N-representability conditions along a potential curve: starting from 7 electrons in 6 orbitals of the radical cation of formaldonitrone

We compare three geometries.
A. CH₃NO⁺, the radical cation of formaldonitrone (SMILES C=[NH+][O-]). It lies in the xy plane. Bond lengths in Å: C–N 1.33; N–O 1.22; C–H5 1.09.
B. CH₃NO⁺, the radical cation of formaldonitrone, with its C–H5 bond stretched from 1.09 to 1.25 Å. It lies in the xy plane. Bond lengths in Å: C–N 1.33; N–O 1.22.
C. CH₃NO⁺, the radical cation of formaldonitrone, with its C–H5 bond stretched from 1.09 to 2.10 Å. It lies in the xy plane. Bond lengths in Å: C–N 1.33; N–O 1.22.

We keep 7 electrons in 6 atom-centred combinations of ROHF/cc-pVDZ orbitals of the doublet, and freeze the other 16. They are 1 = pz(C), 2 = pz(N), 3 = pz(O), 4 = p(O), 5 = sp(C→H5), 6 = s(H5).

H = Σ h_pq E_pq + ½ Σ (pq|rs)(E_pq E_rs − δ_qr E_ps), where E_pq = a_p†a_q + b_p†b_q, and a and b annihilate up and down electrons. Our bounds are for this finite model, defined by these rounded integrals, with h_pq = h_qp, (pq|rs) = (qp|rs) = (rs|pq) and all others zero. Repulsion integrals under 2 were replaced by their mean field. All energies are in millihartree. H leaves out the nuclear repulsion and the frozen electrons' energy, which change with the geometry, so only the gaps can be compared between geometries. Each integral is given at A/B/C.
h11 = −2629/−2588/−2463, h22 = −3052/−3039/−2989, h33 = −3414/−3408/−3380, h44 = −3402/−3396/−3365, h55 = −2820/−2767/−2572, h66 = −2188/−2126/−1789, h12 = −108/−109/−113, h13 = 6/7/8, h23 = −141/−142/−144, h45 = 22/24/32, h46 = 1/0/−2, h56 = −418/−315/−79
(11|11) = 617/617/618, (11|22) = 350/350/350, (11|33) = 225/225/225, (11|44) = 231/231/231, (11|55) = 616/602/554, (11|66) = 378/350/248, (22|22) = 741/741/739, (22|33) = 381/381/380, (22|44) = 376/376/376, (22|55) = 331/328/313, (22|66) = 237/226/181, (33|33) = 835/835/834, (33|44) = 732/731/731, (33|55) = 210/209/202, (33|66) = 160/154/131, (44|44) = 792/791/790, (44|55) = 217/215/207, (44|66) = 163/157/133, (55|55) = 829/796/686, (55|66) = 513/470/316, (66|66) = 817/783/659
(12|12) = 6/6/6, (15|15) = 69/66/62, (16|16) = 4/3/2, (23|23) = 5/5/5, (25|25) = 2/2/2, (34|34) = 40/40/40, (56|56) = 16/14/7
(11|12) = −6/−6/−6, (11|13) = 5/5/5, (11|23) = −4/−4/−4, (11|45) = 4/4/2, (11|46) = 0/0/−2, (11|56) = −10/−11/−12, (22|12) = −13/−13/−13, (22|13) = −2/−2/−2, (22|23) = −2/−2/0, (22|45) = −3/−4/−5, (22|46) = −2/−2/0, (22|56) = −5/−5/−7, (33|12) = −4/−4/−4, (33|13) = −2/−2/−2, (33|23) = −4/−4/−4, (33|45) = 0/0/−2, (33|46) = −6/−5/−3, (33|56) = −5/−4/−5, (44|12) = −4/−4/−4, (44|23) = −3/−3/−3, (44|45) = 0/0/−3, (44|46) = −6/−5/−3, (44|56) = −5/−5/−6, (55|12) = −13/−12/−11, (55|13) = 6/5/4, (55|23) = −5/−5/−4, (55|45) = 10/9/7, (55|56) = 9/4/−7, (66|12) = −6/−5/−2, (66|13) = 2/2/0, (66|23) = −3/−3/−2, (66|45) = 5/5/4, (66|46) = 2/0/0, (66|56) = 31/20/−7
(14|15) = −2/−2/−2, (15|16) = 2/0/3, (15|25) = −6/−5/−5

We want one set of conditions that bounds the energy E of the lowest doublet well at all three geometries. Which are needed where? The variational 2-RDM (two-electron reduced density matrix) lower bound, or bootstrap, is a semidefinite program. Its unknowns are the one- and two-body moments (expectation values), and it minimizes ⟨H⟩ under conditions that the true state meets. The moments that it finds, the minimizer, need not be those of any state. They can be taken real, and averaged over spin rotations and the changes of orbitals' signs that leave H unchanged. For an open shell, averaging over rotations makes the program smaller but the bound weaker. We start with the sum rules ⟨N⟩ = 7, ⟨E_pq N⟩ = 7⟨E_pq⟩ and ⟨S²⟩ = ¾, and with ⟨O†O⟩ ≥ 0 for every O that removes two electrons (the P condition), adds two (Q) or moves one (G). At each step we try further conditions, going on to larger ones, up to a limit, if none gains much. We shortlist them by their results, and from that list keep the cheapest that lowers the largest gap at least nine tenths as much as the best.

For orbital 1, say, α1 = a1†a1, β1 = b1†b1, α1′ = 1 − α1, n1 = E11, m1 = 2 − n1, q1 = n1 − 1, S1 is its spin, and z1 and s1 project on zero and single occupation. Numbers are computed in floating point unless they are called proved. Proved bounds are rounded outwards. Unproved energies and gains can be off by 1 in their last digit, as we round them so that they add up. Working uses the printed numbers, an expectation value given without working uses the unrounded moments, and a 0 may be a small number rounded.

The upper bounds come from trial states. Their main configurations are given as the number of electrons in each orbital, with their weights rounded down.
At A, the lowest doublet eigenvector is at −14375.731, with 111211 28.2%, 021211 17.8%, 111220 14.9%, 021220 11.3%, 111202 6.3%, 021202 3.3%.
At B, the lowest doublet eigenvector is at −14120.876, with 111211 29.2%, 021211 18.5%, 111220 14.0%, 021220 11.2%, 111202 5.7%, 012211 3.3%.
At C, the lowest doublet eigenvector is at −13387.322, with 111211 36.4%, 021211 20.8%, 111220 10.8%, 021220 9.9%, 012211 3.5%, 102211 3.5%.

Step 1. P, Q and G leave gaps of 8.089, 9.236 and 14.944.

We look at A. We show a few of the moments, rounded, in units of 10⁻⁴. We mostly pick ones that differ a lot from the trial state's, or that a test below depends on.
moment | meaning | trial state | minimizer
S1·S2 | spin correlation of pz(C) and pz(N) | −2888 | −2942
S1·S5 | spin correlation of pz(C) and sp(C→H5) | 153 | 314
S1·S6 | spin correlation of pz(C) and s(H5) | −163 | −305
S2·S3 | spin correlation of pz(N) and pz(O) | −2015 | −2205
S3·S6 | spin correlation of pz(O) and s(H5) | −49 | 83
E32 | an electron from pz(N) to pz(O) | 4974 | 5095
E51² | a pair from pz(C) to sp(C→H5) | −177 | −357
Against the trial state, the minimizer changes the terms of H that move no electrons by −11.06. Among the others, it saves most on moving an electron from pz(N) to pz(O) (−3.90), then a pair from pz(C) to sp(C→H5) (−1.24).

To find the numbered tests, we scan thousands of simple inequalities at the minimizer, and pick a few that it breaks, favouring short ones with a large estimated gain.

(1) An odd number of electrons in pz(C), pz(N) and pz(O) leaves a net spin. With Y = q1 + q2 + q3 and T = S1 + S2 + S3, Y + 2Tz is odd, so its square is at least 1, and averaging over rotations gives 3Y² + 4T² ≥ 3.
⟨Y²⟩ = ⟨3 − s1 − s2 − s3 + 2 q1q2 + 2 q1q3 + 2 q2q3⟩ = 30000 − 5971 − 5867 − 8272 + 2(−3267) + 2(−677) + 2(−896) = 210
⟨T²⟩ = ⟨¾ s1 + ¾ s2 + ¾ s3 + 2 S1·S2 + 2 S1·S3 + 2 S2·S3⟩ = ¾(5971) + ¾(5867) + ¾(8272) + 2(−2942) + 2(1142) + 2(−2205) = 7072.5
⟨3Y² + 4T² − 3⟩ = 3(210) + 4(7072.5) − 30000 = −1080, which is impossible. The trial state gives 113.

We look at B.
moment | meaning | trial state | minimizer
q3m4 | excess electrons in pz(O) times holes in p(O) | 13 | 193
S1·S5 | spin correlation of pz(C) and sp(C→H5) | 198 | 372
S2·S3 | spin correlation of pz(N) and pz(O) | −2020 | −2260
S3·S6 | spin correlation of pz(O) and s(H5) | −71 | 81
E32 | an electron from pz(N) to pz(O) | 5009 | 5148
Against the trial state, the minimizer changes the terms of H that move no electrons by −11.87. Among the others, it saves most on moving an electron from pz(N) to pz(O) (−4.50), then a pair from pz(C) to sp(C→H5) (−1.60).

(2) An odd number of electrons in pz(C), pz(N), pz(O) and p(O) leaves a net spin. With Y = q1 + q2 + q3 − m4 and T = S1 + S2 + S3 − S4, Y + 2Tz is odd, so 3Y² + 4T² ≥ 3.
⟨Y²⟩ = ⟨3 + m4 − s1 − s2 − s3 + 2 z4 + 2 q1q2 + 2 q1q3 − 2 q1m4 + 2 q2q3 − 2 q2m4 − 2 q3m4⟩ = 30000 + 226 − 5946 − 5869 − 8233 + 2(4) + 2(−3264) + 2(−689) − 2(−33) + 2(−907) − 2(29) − 2(193) = 88
⟨T²⟩ = ⟨¾ s1 + ¾ s2 + ¾ s3 + ¾ s4 + 2 S1·S2 + 2 S1·S3 − 2 S1·S4 + 2 S2·S3 − 2 S2·S4 − 2 S3·S4⟩ = ¾(5946) + ¾(5869) + ¾(8233) + ¾(217) + 2(−2902) + 2(1130) − 2(26) + 2(−2260) − 2(22) − 2(4) ≈ 7031
⟨3Y² + 4T² − 3⟩ = 3(88) + 4(7031) − 30000 = −1612, which is impossible. The trial state gives 300. Mixing in 1612/1912 ≈ 84% of the trial state would repair it, so alone it can close at most that much of the gap.

We look at C. The unit is now 10⁻³.
moment | meaning | trial state | minimizer
s5 | sp(C→H5) singly occupied | 698 | 685
q3m4 | excess electrons in pz(O) times holes in p(O) | 4 | 33
S2·S3 | spin correlation of pz(N) and pz(O) | −208 | −250
S3·S6 | spin correlation of pz(O) and s(H5) | −34 | 3
E32 | an electron from pz(N) to pz(O) | 505 | 524
Against the trial state, the minimizer changes the terms of H that move no electrons by −15.60. Among the others, it saves most on moving an electron from pz(N) to pz(O) (−5.97), then a pair from pz(C) to sp(C→H5) (−3.34), then an electron from p(O) to sp(C→H5) (−2.21).

(3) An odd number of electrons in pz(C), pz(N), pz(O) and p(O) leaves a net spin. With Y = q1 + q2 + q3 − m4 and T = S1 + S2 + S3 + S4, Y + 2Tz is odd, so 3Y² + 4T² ≥ 3.
⟨Y²⟩ = ⟨3 + m4 − s1 − s2 − s3 + 2 z4 + 2 q1q2 + 2 q1q3 − 2 q1m4 + 2 q2q3 − 2 q2m4 − 2 q3m4⟩ = 3000 + 41 − 593 − 601 − 817 + 2(1) + 2(−319) + 2(−70) − 2(−16) + 2(−91) − 2(6) − 2(33) = 26
⟨T²⟩ = ⟨¾ s1 + ¾ s2 + ¾ s3 + ¾ s4 + 2 S1·S2 + 2 S1·S3 + 2 S1·S4 + 2 S2·S3 + 2 S2·S4 + 2 S3·S4⟩ = ¾(593) + ¾(601) + ¾(817) + ¾(40) + 2(−289) + 2(107) + 2(1) + 2(−250) + 2(1) + 2(1) ≈ 680
⟨3Y² + 4T² − 3⟩ = 3(26) + 4(680) − 3000 = −202, which is impossible. The trial state gives 83. So alone it can close at most 202/285 ≈ 71% of the gap.

Erdahl's T2 condition is ⟨O†O + OO†⟩ ≥ 0 for any sum O of products of a creator followed by two annihilators. The three-body terms cancel.
(4) This tests the spins and occupations of pz(C), sp(C→H5) and s(H5) with the T2 operators u = b5†a5a6 and v = b1†a1a6, writing (u,v) for ⟨u†v + vu†⟩.
(u,u) = ⟨α5β5′α6 + α5′β5α6′⟩ = ⟨½ s5 + ⅔ S5·S6⟩ = ½(685) + ⅔(−512) ≈ 1.2
(v,v) = ⟨α1β1′α6 + α1′β1α6′⟩ = ⟨½ s1 + ⅔ S1·S6⟩ = ½(593) + ⅔(−49) ≈ 264
(u,v) = ⟨−a1†b5†b1a5⟩ = ⟨⅔ S1·S5⟩ = ⅔(65) ≈ 43
For O = 6u − v, (O,O) = 36(1.2) + 264 − 12(43) ≈ −209, which is impossible. The trial state gives 156.

T1 is like T2, but for products of three annihilators. Braces limit O to some orbitals. Three sets in braces give the orbitals for each of O's three factors. Doublet or quartet limits O to that spin.
A condition's cost is its number of Lagrange multipliers: one for an equation or inequality, and r(r + 1)/2 for each spin block with r rows, which makes 2034 for P, Q and G. Its gain is the rise in the bound when we add it and solve again.
To search for good orbitals for a type of condition, we estimate the gains of many choices at one geometry, solve with up to three of the most promising, and list the best at that geometry. Other candidates may just take the orbitals of a numbered test. In all we solve with 19 conditions, and list 11.
condition | cost | gain at A | gain at B | gain at C | largest gap
(1) alone | 1 | 0.534 | 0.746 | 1.578 | 13.366
(2) alone | 1 | 0.435 | 0.475 | 0.453 | 14.491
(3) alone | 1 | 0.170 | 0.273 | 0.378 | 14.566
(1) for every choice of orbitals | 20 | 0.701 | 0.836 | 1.578 | 13.366
quartet T2 on {1,2,3} | 45 | 1.635 | 1.930 | 2.929 | 12.015
T2 on {1,5}†{6}{1,5} | 46 | 0.141 | 0.187 | 0.385 | 14.559
quartet T1 on {1,2,3,5,6} | 55 | 0.920 | 1.055 | 2.200 | 12.744
T2 on {1,2,3}†{3}{1,2} | 99 | 0.846 | 1.102 | 1.915 | 13.029
T1 on {5,6}{1,2,6}{1,5,6} | 146 | 2.111 | 2.054 | 3.365 | 11.579
quartet T2 on {1,2,3}†{1,3,5}{2,3,5} | 171 | 1.635 | 1.930 | 2.929 | 12.015
quartet T2 on {1,2,3}†{1,3,6}{2,3,6} | 171 | 1.635 | 1.930 | 2.929 | 12.015
We keep T1 on {5,6}{1,2,6}{1,5,6}, and the gaps become 5.978, 7.182 and 11.579.

Step 2. The largest gap is at C. The unit is now 10⁻⁴.
moment | meaning | trial state | minimizer
m4 | holes in p(O) | 99 | 416
m4q5 | holes in p(O) times excess electrons in sp(C→H5) | 80 | 149
m4q6 | holes in p(O) times excess electrons in s(H5) | 12 | 81
S3·S6 | spin correlation of pz(O) and s(H5) | −336 | 73
E32 | an electron from pz(N) to pz(O) | 5051 | 5219

(5) X = m4 − q5 − q6, or 4 less the electrons in p(O), sp(C→H5) and s(H5), takes integer values, so X² ≥ X.
⟨X⟩ = ⟨m4 − q5 − q6⟩ = 416 − 2150 − (−2096) = 362
⟨X²⟩ = ⟨2 + m4 + 2 z4 − s5 − s6 − 2 m4q5 − 2 m4q6 + 2 q5q6⟩ = 20000 + 416 + 2(6) − 6954 − 7099 − 2(149) − 2(81) + 2(−2848) = 219
⟨½X(X − 1)⟩ = ½(219) − ½(362) = −71.5, which is impossible. The trial state gives 12.7. So alone it can close at most 71.5/84.2 ≈ 85% of the gap.

(6) This tests the spins and occupations of pz(O), sp(C→H5) and s(H5) with the T2 operators u = a3†a5a6, v = b3†a5b6 and w = b3†b5a6.
(u,u) = ⟨α3′α5α6 + α3α5′α6′⟩ = ⟨¼ − ¼ q3q5 − ¼ q3q6 + ¼ q5q6 − ⅓ S3·S5 − ⅓ S3·S6 + ⅓ S5·S6⟩ = −31, which is already impossible
(v,v) = ⟨β3′α5β6 + β3α5′β6′⟩ = ⟨¼ − ¼ q3q5 − ¼ q3q6 + ¼ q5q6 + ⅓ S3·S5 − ⅓ S3·S6 − ⅓ S5·S6⟩ = 3493
(w,w) = ⟨β3′β5α6 + β3β5′α6′⟩ = ⟨¼ − ¼ q3q5 − ¼ q3q6 + ¼ q5q6 − ⅓ S3·S5 + ⅓ S3·S6 − ⅓ S5·S6⟩ = 3360
(u,v) = ⟨a3†b6†b3a6⟩ = ⟨−⅔ S3·S6⟩ = −49
(u,w) = ⟨a3†b5†b3a5⟩ = ⟨−⅔ S3·S5⟩ = −182
(v,w) = ⟨−a5†b6†b5a6⟩ = ⟨⅔ S5·S6⟩ = −3342
For O = 2u + v + w, (O,O) = 4(−31) + 3493 + 3360 + 4(−49) + 4(−182) + 2(−3342) = −879, which is impossible. The trial state gives 368. So alone it can close at most 879/1247 ≈ 70% of the gap.

T2′ extends T2 by letting each of its two squares add its own single annihilators, on any of the same orbitals, to O. We can ask that a few orbitals have a positive reduced density matrix, with only the electron numbers and spins that the other orbitals can complete. Its higher moments are new unknowns, shared with any other condition on those orbitals.
We solve with 21 conditions, and list 11. From a long list like this one we also drop some at random, but never the best of all at that geometry.
condition | cost | gain at A | gain at B | gain at C | largest gap
(6) alone | 1 | 0.185 | 0.415 | 0.285 | 11.294
(5) alone | 1 | 0.013 | 0.044 | 0.147 | 11.432
T2 on {3}†{5}{6} | 4 | 0.186 | 0.417 | 0.287 | 11.292
quartet T2 on {1,2,3} | 45 | 1.165 | 1.613 | 2.140 | 9.439
quartet T1 on {1,2,3,5,6} | 55 | 0.475 | 0.849 | 1.553 | 10.026
density matrix of {4,5,6} | 104 | 0.420 | 0.755 | 0.721 | 10.858
density matrix of {1,2,3} | 104 | 2.478 | 2.887 | 3.096 | 8.483
doublet T2 on {1,2,3}†{6}{4,5,6} | 120 | 0.410 | 0.815 | 1.540 | 10.039
T1 on {1,2,3,5} | 220 | 1.598 | 1.975 | 2.412 | 9.167
T2′ on {1,2,3}†{1,2}{2,3} | 423 | 1.928 | 2.224 | 2.377 | 9.202
quartet T2 on {1,2,3,5,6}†{1,3,5}{2,3,5} | 465 | 1.224 | 1.704 | 2.554 | 9.025
We keep the density matrix of {1,2,3}, and the gaps become 3.500, 4.295 and 8.483.

Step 3. The largest gap is at C.
moment | meaning | trial state | minimizer
m4 | holes in p(O) | 99 | 400
S1·S6 | spin correlation of pz(C) and s(H5) | −602 | −956
S3·S6 | spin correlation of pz(O) and s(H5) | −336 | −41
E32 | an electron from pz(N) to pz(O) | 5051 | 5118
E54 | an electron from p(O) to sp(C→H5) | −779 | −1173

We solve with 20 conditions, and list 8.
condition | cost | gain at A | gain at B | gain at C | largest gap
T2 on {1,2,3}†{6}{4,5,6} | 141 | 0.417 | 0.464 | 0.723 | 7.760
quartet T1 | 210 | 0.436 | 0.474 | 0.304 | 8.179
doublet T2 on {1,2,3}†{4,6}{4,5,6} | 300 | 0.173 | 0.259 | 0.867 | 7.616
quartet T2 on {4,5,6}†{1,3,5,6}{2,3,5,6} | 465 | 0.241 | 0.368 | 0.365 | 8.118
quartet T2 on {1,2,3,4,6}†{1,3,6}{2,3,6} | 465 | 0.010 | 0.034 | 0.503 | 7.980
density matrix of {1,2,5,6} | 846 | 1.231 | 1.508 | 3.087 | 5.396
T1 on {1,2,3,5,6} | 875 | 0.674 | 0.813 | 1.898 | 6.585
T2′ on {1,2,3,4,5}†{1,3}{1,5} | 1155 | 0.220 | 0.330 | 1.081 | 7.402
We keep the density matrix of {1,2,5,6}, and the gaps become 2.269, 2.787 and 5.396.

Step 4. The largest gap is at C.
moment | meaning | trial state | minimizer
m4 | holes in p(O) | 99 | 391
q3q5 | excess electrons in pz(O) times excess electrons in sp(C→H5) | 255 | 356
S1·S6 | spin correlation of pz(C) and s(H5) | −602 | −881
S3·S6 | spin correlation of pz(O) and s(H5) | −336 | −151
E54 | an electron from p(O) to sp(C→H5) | −779 | −1180

(7) This tests the spins and occupations of pz(O), sp(C→H5) and s(H5) with the T2 operators u = a3†a5a6, v = b3†b5a6 and w = b3†a5b6.
(u,u) = ⟨α3′α5α6 + α3α5′α6′⟩ = ⟨¼ − ¼ q3q5 − ¼ q3q6 + ¼ q5q6 − ⅓ S3·S5 − ⅓ S3·S6 + ⅓ S5·S6⟩ = 23
(v,v) = ⟨β3′β5α6 + β3β5′α6′⟩ = ⟨¼ − ¼ q3q5 − ¼ q3q6 + ¼ q5q6 − ⅓ S3·S5 + ⅓ S3·S6 − ⅓ S5·S6⟩ = 3255
(w,w) = ⟨β3′α5β6 + β3α5′β6′⟩ = ⟨¼ − ¼ q3q5 − ¼ q3q6 + ¼ q5q6 + ⅓ S3·S5 − ⅓ S3·S6 − ⅓ S5·S6⟩ = 3594
(u,v) = ⟨a3†b5†b3a5⟩ = ⟨−⅔ S3·S5⟩ = −238
(u,w) = ⟨a3†b6†b3a6⟩ = ⟨−⅔ S3·S6⟩ = 101
(v,w) = ⟨−a5†b6†b5a6⟩ = ⟨⅔ S5·S6⟩ = −3333
For O = 13u + 7v + 6w, (O,O) = 169(23) + 49(3255) + 36(3594) + 182(−238) + 156(101) + 84(−3333) = −14766, which is impossible. The trial state gives 10260. So alone it can close at most 14766/25026 ≈ 59% of the gap.

We solve with 22 conditions, and list 10.
condition | cost | gain at A | gain at B | gain at C | largest gap
(7) alone | 1 | 0.014 | 0.020 | 0.069 | 5.327
quartet T1 | 210 | 0.323 | 0.350 | 0.104 | 5.292
quartet T2 on {1,4,5,6} | 300 | 0.343 | 0.439 | 0.275 | 5.121
doublet T2 on {1,2,3,4,5}†{5,6}{4,5,6} | 820 | 0.239 | 0.323 | 0.686 | 4.710
density matrix of {1,2,3,5} | 846 | 0.546 | 0.758 | 2.251 | 3.145
quartet T2 on {1,2,3,5,6}†{2,3}{1,3,4,5,6} | 1035 | 0.196 | 0.296 | 1.187 | 4.209
doublet T2 on {1,2,3,4,5}†{5,6}{1,4,5,6} | 1830 | 0.545 | 0.661 | 0.840 | 4.556
T2′ on {1,2,3,5,6}†{1,2}{2,3,5} | 2470 | 0.137 | 0.218 | 0.868 | 4.528
all of T1 | 2695 | 1.344 | 1.446 | 1.740 | 3.656
T2′ on {1,3,4,5}†{1,5}{1,2,3,4,6} | 4582 | 0.646 | 0.830 | 1.433 | 3.963
We keep the density matrix of {1,2,3,5}, and the gaps become 1.723, 2.029 and 3.145.

Step 5. The largest gap is at C.
moment | meaning | trial state | minimizer
m4 | holes in p(O) | 99 | 328
q3q5 | excess electrons in pz(O) times excess electrons in sp(C→H5) | 255 | 302
S3·S5 | spin correlation of pz(O) and sp(C→H5) | 333 | 529
E32 | an electron from pz(N) to pz(O) | 5051 | 5081
E54 | an electron from p(O) to sp(C→H5) | −779 | −1114

(8) This tests the amplitude for moving two electrons from pz(O) and sp(C→H5) to pz(N) and s(H5) with the T2 operators u = a3†a5a6, v = b2†a5b5 and w = b3†b5a6.
(u,u) = ⟨α3′α5α6 + α3α5′α6′⟩ = ⟨¼ − ¼ q3q5 − ¼ q3q6 + ¼ q5q6 − ⅓ S3·S5 − ⅓ S3·S6 + ⅓ S5·S6⟩ = 31
(v,v) = ⟨β2′α5β5 + β2α5′β5′⟩ = ⟨½ − ½ s5 − ½ q2q5⟩ = 1100
(w,w) = ⟨β3′β5α6 + β3β5′α6′⟩ = ⟨¼ − ¼ q3q5 − ¼ q3q6 + ¼ q5q6 − ⅓ S3·S5 + ⅓ S3·S6 − ⅓ S5·S6⟩ = 3136
(u,v) = ⟨a6†b2†b5a3⟩ = ⟨⅙ E23E65 + ⅓ E63E25⟩ = 22
(u,w) = ⟨a3†b5†b3a5⟩ = ⟨−⅔ S3·S5⟩ = −353
(v,w) = ⟨a6†b2†b3a5⟩ = ⟨⅓ E23E65 + ⅙ E63E25⟩ = 1078
For O = 6u − v + w, (O,O) = 36(31) + 1100 + 3136 − 12(22) + 12(−353) − 2(1078) = −1304, which is impossible. The trial state gives 1691.

We solve with 10 conditions, and list 7.
condition | cost | gain at A | gain at B | gain at C | largest gap
quartet T1 | 210 | 0.281 | 0.314 | 0.106 | 3.039
density matrix of {2,3,5,6} | 846 | 0.504 | 0.623 | 0.995 | 2.150
T2 on {1,3,5,6}†{1,5,6}{1,4,5,6} | 2130 | 0.220 | 0.292 | 0.359 | 2.786
T2 on {2,3,5,6} | 2380 | 0.036 | 0.042 | 0.171 | 2.974
all of T1 | 2695 | 1.087 | 1.148 | 1.015 | 2.130
quartet T2 | 4095 | 0.769 | 0.774 | 0.575 | 2.570
T2 on {1,2,3,4,5,6}†{1,3,6}{4,5,6} | 6429 | 0.863 | 0.892 | 0.578 | 2.567
We keep the density matrix of {2,3,5,6}, and the gaps become 1.219, 1.406 and 2.150.

Step 6. The largest gap is at C.
moment | meaning | trial state | minimizer
m4 | holes in p(O) | 99 | 315
q3m4 | excess electrons in pz(O) times holes in p(O) | 38 | 232
S4·S5 | spin correlation of p(O) and sp(C→H5) | −9 | −57
E32 | an electron from pz(N) to pz(O) | 5051 | 5080
E54 | an electron from p(O) to sp(C→H5) | −779 | −1087

We solve with 9 conditions, and list 6.
condition | cost | gain at A | gain at B | gain at C | largest gap
quartet T1 | 210 | 0.269 | 0.241 | 0.040 | 2.110
quartet T2 on {1,2,4,5,6} | 1275 | 0.206 | 0.220 | 0.064 | 2.086
quartet T2 on {1,2,3,4,5,6}†{1,3,5,6}{2,3,5,6} | 1830 | 0.100 | 0.128 | 0.071 | 2.079
all of T1 | 2695 | 0.847 | 0.892 | 0.641 | 1.509
T2 on {1,2,3,4,5,6}†{5,6}{1,4,5,6} | 3093 | 0.564 | 0.562 | 0.340 | 1.810
quartet T2 | 4095 | 0.524 | 0.478 | 0.239 | 1.911
We keep all of T1, and the gaps become 0.372, 0.514 and 1.509.

The non-parallelity error, the largest gap less the smallest, has gone from 6.855 to 1.137. For comparison, P, Q and G would leave 1.802, 2.285 and 5.046 with all of T1 at a cost of 2695, or 0.109, 0.168 and 0.711 with all of T2′ at a cost of 30201.

For the member of the multiplet with Sz = S, which S₊ annihilates, instead of the average over rotations, P, Q and G alone would cost 5772 and leave an energy gap of 2.660 at A, 3.226 at B and 6.320 at C.

For the conditions that we kept, the Lagrange multipliers write H as a constant plus terms with nonnegative expectation values (a sum-of-squares certificate, too long to print). Rounding them and the trial states, checking in exact arithmetic and rounding the result outwards proves −14376.103 ≤ E(A) ≤ −14375.730, −14121.390 ≤ E(B) ≤ −14120.875 and −13388.831 ≤ E(C) ≤ −13387.321.
Evaluating the certificate in the trial state shows where the remaining gap at C is, rounded so as to add up: 0.004 in P, 0.334 in Q, 0.367 in G, 0.008 in the density matrix of {1,2,3}, 0.165 in the density matrix of {1,2,5,6}, 0.189 in the density matrix of {1,2,3,5}, 0.101 in the density matrix of {2,3,5,6} and 0.341 in all of T1. The other condition has under 0.001.